When does the finite-range well (1 − r)²/r first bind in the s wave? Pointwise and averaged bounds

Take H = −∇² − g v(r) (ħ = 1, mass ½) in the continuum in three dimensions, with v(r) = (1 − r)²/r for r < 1 and v = 0 beyond. Bound states with ℓ = 0 appear at g = g₁, g₂, …. Write the radial function at zero energy as f, and bound g₁ by iterating from f₀ = 1. Compare the start 1 − r²/3, and the case of ℓ = 1.

Bounds are rounded outwards (lower ones down, upper ones up), and Temple's parameter ρ is rounded down. Errors and gaps come from the printed numbers.

Let h = Gf be the bounded solution of −h″ − 2h′/r = v f on r ≤ 1 with h′(1) = −h(1), which joins on to the radial function 1/r outside. G has a positive kernel and eigenvalues 1/gⱼ, so g₁ lies between the extremes of f/Gf for any positive f (Collatz–Wielandt). Put fₙ₊₁ = Gfₙ.

v f₀ = 1/r − 2 + r
f₁ = 1/3 − r/2 + r²/3 − r³/12
f₀/f₁ has its minimum 1/(1/3) = 3 at r = 0, and has its maximum 1/(1/12) = 12 at r = 1. Indeed f₀ − 3f₁ = r(6 − 4r + r²)/4 ≥ 0.
v f₁ = 1/(3r) − 7/6 + 5r/3 − 5r²/4 + r³/2 − r⁴/12
f₂ = 19/240 − r/6 + 7r²/36 − 5r³/36 + r⁴/16 − r⁵/60 + r⁶/504
f₁/f₂ has its minimum (1/3)/(19/240) = 80/19 ≈ 4.2105 at r = 0, and has its maximum (1/12)/(1/63) = 21/4 = 5.25 at r = 1.
v f₂ = 19/(240r) − 13/40 + 437r/720 − 25r²/36 + 77r³/144 − 101r⁴/360 + 493r⁵/5040 − 13r⁶/630 + r⁷/504
f₃ = 1363/79380 − 19r/480 + 13r²/240 − 437r³/8640 + 5r⁴/144 − 77r⁵/4320 + 101r⁶/15120 − 493r⁷/282240 + 13r⁸/45360 − r⁹/45360
f₂/f₃ has its minimum (19/240)/(1363/79380) = 25137/5452 ≈ 4.6106 at r = 0, and has its maximum (1/63)/(1187/362880) = 5760/1187 ≈ 4.8526 at r = 1. Then f₄ is found in the same way, but not written out.

G is symmetric, so aᵢ₊ⱼ = ∫₀¹ r² v fᵢ fⱼ dr depends only on i + j, and each aₖ/aₖ₊₁ is a Rayleigh quotient above g₁.
a₀ = 1/2 − 2/3 + 1/4 = 1/12 ≈ 0.08333333
a₁ = 1/6 − 7/18 + 5/12 − 1/4 + 1/12 − 1/84 = 1/63 ≈ 0.01587302, a₀/a₁ = 21/4 = 5.25
a₂ = 1187/362880 ≈ 0.003271054, a₁/a₂ = 5760/1187 ≈ 4.852570
a₃ = 53233/77837760 ≈ 0.0006838969, a₂/a₃ = 509223/106466 ≈ 4.782964
a₄ ≈ 0.00014342913, a₃/a₄ = 26084170/5470459 ≈ 4.768187

Temple's inequality needs a number ρ ≤ g₂. Here Tr G = ∫₀¹ r v dr = 1/3 ≈ 0.33333, so g₁ ≤ a₁/a₂ ≤ 4.853 gives g₂ ≥ 1/(1/3 − 1/4.853) ≥ 7.85. With ρ = 7.85, g₁ ≥ (ρaₖ₊₁ − aₖ)/(ρaₖ₊₂ − aₖ₊₁) if the numerator is positive, and k = 0 gives about 0.0412698/0.00980476. The row for fₙ gives the extremes of fₙ₋₁/fₙ, and then Temple's lower and Rayleigh's upper bound from the unrounded moments up to a₂ₙ, each pair with its relative gap.

iterate | least ratio | greatest | gap/g₁ | Temple | Rayleigh | gap/g₁
f₁ | 3.00 | 12.00 | 189% | 4.20 | 4.853 | 14%
f₂ | 4.21 | 5.25 | 22% | 4.745 | 4.7682 | 0.49%
f₃ | 4.61 | 4.853 | 5.1% | 4.76288 | 4.76408 | 0.025%
f₄ | 4.724 | 4.783 | 1.2% | 4.763787 | 4.763854 | 0.0014%

A validated node count gives 4.7638401 < g₁ < 4.7638402, and g₂ ≈ 20.26. Measured from the middle of that interval, the last step divided the least ratio's error by 3.9 and Rayleigh's by 17. Knowing g₂ ≥ 20.2 would raise Temple's bound at f₂ to 4.76362, and cut its error from 0.40% to 0.0046%.

Starting instead from f₀ = 1 − r²/3:
v f₀ = 1/r − 2 + 2r/3 + 2r²/3 − r³/3
f₁ = 29/90 − r/2 + r²/3 − r³/18 − r⁴/30 + r⁵/90
f₀/f₁ has its minimum 1/(29/90) = 90/29 ≈ 3.1034 at r = 0, and has its maximum (2/3)/(7/90) = 60/7 ≈ 8.5714 at r = 1. Indeed f₀ − (90/29)f₁ = r(135 − 119r + 15r² + 9r³ − 3r⁴)/87 ≥ 0.
v f₁ = 29/(90r) − 103/90 + 149r/90 − 11r²/9 + 37r³/90 + r⁴/45 − r⁵/18 + r⁶/90
f₂ = 1907/25200 − 29r/180 + 103r²/540 − 149r³/1080 + 11r⁴/180 − 37r⁵/2700 − r⁶/1890 + r⁷/1008 − r⁸/6480
f₁/f₂ has its minimum (29/90)/(1907/25200) = 8120/1907 ≈ 4.2580 at r = 0, and has its maximum (7/90)/(683/45360) = 3528/683 ≈ 5.1654 at r = 1.
a₀ = 1/2 − 2/3 + 1/12 + 4/15 − 5/54 − 2/63 + 1/72 = 551/7560 ≈ 0.07288360
a₁ = 13369/935550 ≈ 0.01428999, a₀/a₁ = 9405/1844 ≈ 5.100325
a₂ ≈ 0.0029582622, a₁/a₂ = 41711280/8634919 ≈ 4.830535
So a₁/a₂ gives g₁ ≤ 4.831, an error of 1.4% instead of 1.9%, and f₁/f₂ lies between 4.25 and 5.17, a gap of 19% instead of 22%.

For ℓ = 1, the radial function is r f, −h″ − 4h′/r = v f with h′(1) = −3h(1), and aᵢ₊ⱼ = ∫₀¹ r⁴ v fᵢ fⱼ dr. From f₀ = 1:
v f₀ = 1/r − 2 + r
f₁ = 1/9 − r/4 + r²/5 − r³/18
f₀/f₁ has its minimum 1/(1/9) = 9 at r = 0, and has its maximum 1/(1/180) = 180 at r = 1. Indeed f₀ − 9f₁ = r(45 − 36r + 10r²)/20 ≥ 0.
v f₁ = 1/(9r) − 17/36 + 73r/90 − 127r²/180 + 14r³/45 − r⁴/18
f₂ = 79/10800 − r/36 + 17r²/360 − 73r³/1620 + 127r⁴/5040 − 7r⁵/900 + r⁶/972
f₁/f₂ has its minimum (1/9)/(79/10800) = 1200/79 ≈ 15.190 at r = 0, and has its maximum (1/180)/(1/6804) = 189/5 = 37.8 at r = 1.
a₀ = 1/4 − 2/5 + 1/6 = 1/60 ≈ 0.01666667
a₁ = 1/36 − 17/180 + 73/540 − 127/1260 + 7/180 − 1/162 = 1/2268 ≈ 0.0004409171, a₀/a₁ = 189/5 = 37.8
a₂ = 13897/898128000 ≈ 0.00001547330, a₁/a₂ = 396000/13897 ≈ 28.49536
a₃ = 3127/5254048800 ≈ 5.951601×10⁻⁷, a₂/a₃ = 1625949/62540 ≈ 25.99854
a₄ ≈ 2.372155×10⁻⁸, a₃/a₄ ≈ 25.08943
Tr G³ = 1333/17146080 ≈ 0.000077744 and g₁ ≤ a₁/a₂ ≤ 28.5 allow ρ = 30.7. Temple's quotient at f₂ is about (2.79812×10⁻⁶)/(1.33091×10⁻⁷), so the moments give 21.0 ≤ g₁ ≤ 25.09, while f₁/f₂ lies between 15.1 and 37.8. These gaps are 17% and 93% of the node count's g₁ ≈ 24.41.